Exactly solvable pieces for the SU(4) Heisenberg model on a bond-depleted triangular lattice, J = (1, 1, 2/3)

SU(4) spins, each with four colours, sit on an infinite triangular lattice with 1/4 of its bonds removed. Its 2D cell has four sites (A1, A2, B1, B2), and B1(0,−1) is B1 shifted by (0,−1) cells. Each cell's nine bonds form three symmetry classes:
class 1, J₁ = 1: A1–A2 (making dimers)
class 2, J₂ = 1: A1–B1, A1–B2, A2–B1, A2–B2 (making squares)
class 3, J₃ = 2/3: A1–B1(0,−1), A1–B2(−1,1), A2–B1(1,−1), A2–B2(0,1) (making squares)
H = Σ J Pᵢⱼ counts each bond once, and Pᵢⱼ swaps two sites' colours. Bound the ground-state energy per site, e.

Decimal bounds are rounded outwards (lower ones down, upper ones up). Gaps and percentages come from the printed numbers.

Let pₖ be the mean of ⟨P⟩ over class k. The classes have 1/4, 1 and 1 bonds per site, so e = (1/4)p₁ + p₂ + (2/3)p₃. An operator inequality on a small piece, averaged over its symmetry copies, constrains p₁, p₂ and p₃ in any state. Minimizing e under such constraints gives a lower bound. A piece's sites are numbered as listed. The sum C of all swaps within a set equals Σ (column − row) over the boxes of its Young diagram, which has at most four rows, and subsets' diagrams combine by the Littlewood–Richardson rule. Diagrams are given by row lengths, in the order of the C terms.

Single bonds allow −1 ≤ p₁, p₂, p₃ ≤ 1, so e ≥ −23/12, with the optimum p = (−1, −1, −1).

Stars.
(a) On the four-arm star {A1, B1, B2, B1(0,−1), B2(−1,1)}, P₁₂+P₁₃+P₁₄+P₁₅ = C(1…5) − C(2…5) has minimum −3, at [2,1³] [2,1,1] (C = −5, −2), and next −2, for example at [2,2,1] [2,2] (C = −2, 0). Its bonds 1–2, 1–3 (class 2) and 1–4, 1–5 (class 3) give 2p₂ + 2p₃ ≥ −3, which the last optimum's −4 violates.
(b) On the five-arm star {A1, A2, B1, B2, B1(0,−1), B2(−1,1)}, P₁₂+P₁₃+P₁₄+P₁₅+P₁₆ = C(1…6) − C(2…6) has minimum −3, at [2,2,1,1] [2,2,1] (C = −5, −2) and [3,1³] [3,1,1] (C = −3, 0), and next −2, for example at [3,2,1] [3,2] (C = 0, 2). Its bonds 1–2 (class 1), 1–3, 1–4 (class 2) and 1–5, 1–6 (class 3) give p₁ + 2p₂ + 2p₃ ≥ −3, which the last optimum's −5 violates.
By p₂ ≥ −1, (a) and (b), e = (1/3)p₂ + (1/12)(2p₂ + 2p₃) + (1/4)(p₁ + 2p₂ + 2p₃) ≥ −1/3 − 1/4 − 3/4 = −4/3, now at p = (0, −1, −1/2).

Simplices gain nothing, as p = (0, −1, −1/2) still satisfies the one inequality kept for these pieces: p₁ + 2p₂ ≥ −3, from equal weights on the triangle {A1, A2, B1}.

Complete multipartite pieces gain nothing, as p = (0, −1, −1/2) still satisfies all 3 inequalities kept for these pieces, which aren't listed here.

Pieces with weighted inner bonds.
(c) On the triangle {B1, A1, A2}, 2(P₁₂+P₁₃) − P₂₃ = 2C(1…3) − 3C(2,3) has minimum −3, at [1³] [1,1] (C = −3, −1) and [2,1] [2] (C = 0, 1), and next 3, for example at [2,1] [1,1] (C = 0, −1). Its bonds 2–3 (class 1) and 1–2, 1–3 (class 2), counted with their weights, give −p₁ + 4p₂ ≥ −3, which the last optimum's −4 violates.
By (b) and (c), e = (1/3)(p₁ + 2p₂ + 2p₃) + (1/12)(−p₁ + 4p₂) ≥ −1 − 1/4 = −5/4, now at p = (0, −3/4, −3/4).

Trial states give upper bounds.
A group of n sites, antisymmetrized in n colours, has P = −1 inside. Between groups of n and m sites with s colours in common, ⟨P⟩ = s/(nm).
Colour {A1, A2, B1} with 1,2,3 and {B2} with 4, and repeat in every cell. Then p₁ = −1, p₂ = (2 × (−1) + 2 × 0)/4 = −1/2 and p₃ = (2 × 0 + 2 × 1/3)/4 = 1/6, so e ≤ −23/36 < −0.6388.
Colour {A1, A2, B1, B2} with 1,2,3,4, and repeat in every cell. Then p₁ = −1, p₂ = −1 and p₃ = 1/4, so e ≤ −13/12 < −1.0833.
Random colours have e = 23/48, and the second state gains 25/16 on that.

Each row keeps the pieces above it, except in the last column. Gaps run from the exact fractions above to the −13/12 of the second state, relative to that gain.
pieces added | inequalities kept for these pieces (the strongest for each left side) | e ≥ | gap | e ≥ from these and single bonds
single bonds | 6 | −1.9167 | 53% | −1.9167
stars | 13 | −1.3334 | 16% | −1.3334
simplices | 1 | −1.3334 | 16% | −1.9167
complete multipartite pieces | 3 | −1.3334 | 16% | −1.9167
pieces with weighted inner bonds | 23 | −1.2500 | 11% | −1.9167
Of the inequalities kept in all rows together, 36 aren't printed above, as no bound in the table needs them.

So −1.2500 ≤ e ≤ −1.0833. The second state leaves slack 1/2 in (b) and 0 in (c). Multiplied by 1/3 and 1/12, that is 100% and 0% of the gap of 1/6. With e ≤ −13/12, single bonds and the lettered inequalities force p₁ ≤ 0.500; p₂ ≤ −0.333; p₃ ≤ 0.250. Separable pairs have p₂ ≥ 0, so there are entangled bonds in class 2.

Varying J₃ alone needs no new inequality. The bound is then a broken line:
J₃ | optimal p | e ≥
0 to 2/3 | (−1, −1, 0) | −5/4
2/3 to 1 | (0, −3/4, −3/4) | −3/4 − (3/4)J₃
1 to 2 | (0, −1/2, −1) | −1/2 − J₃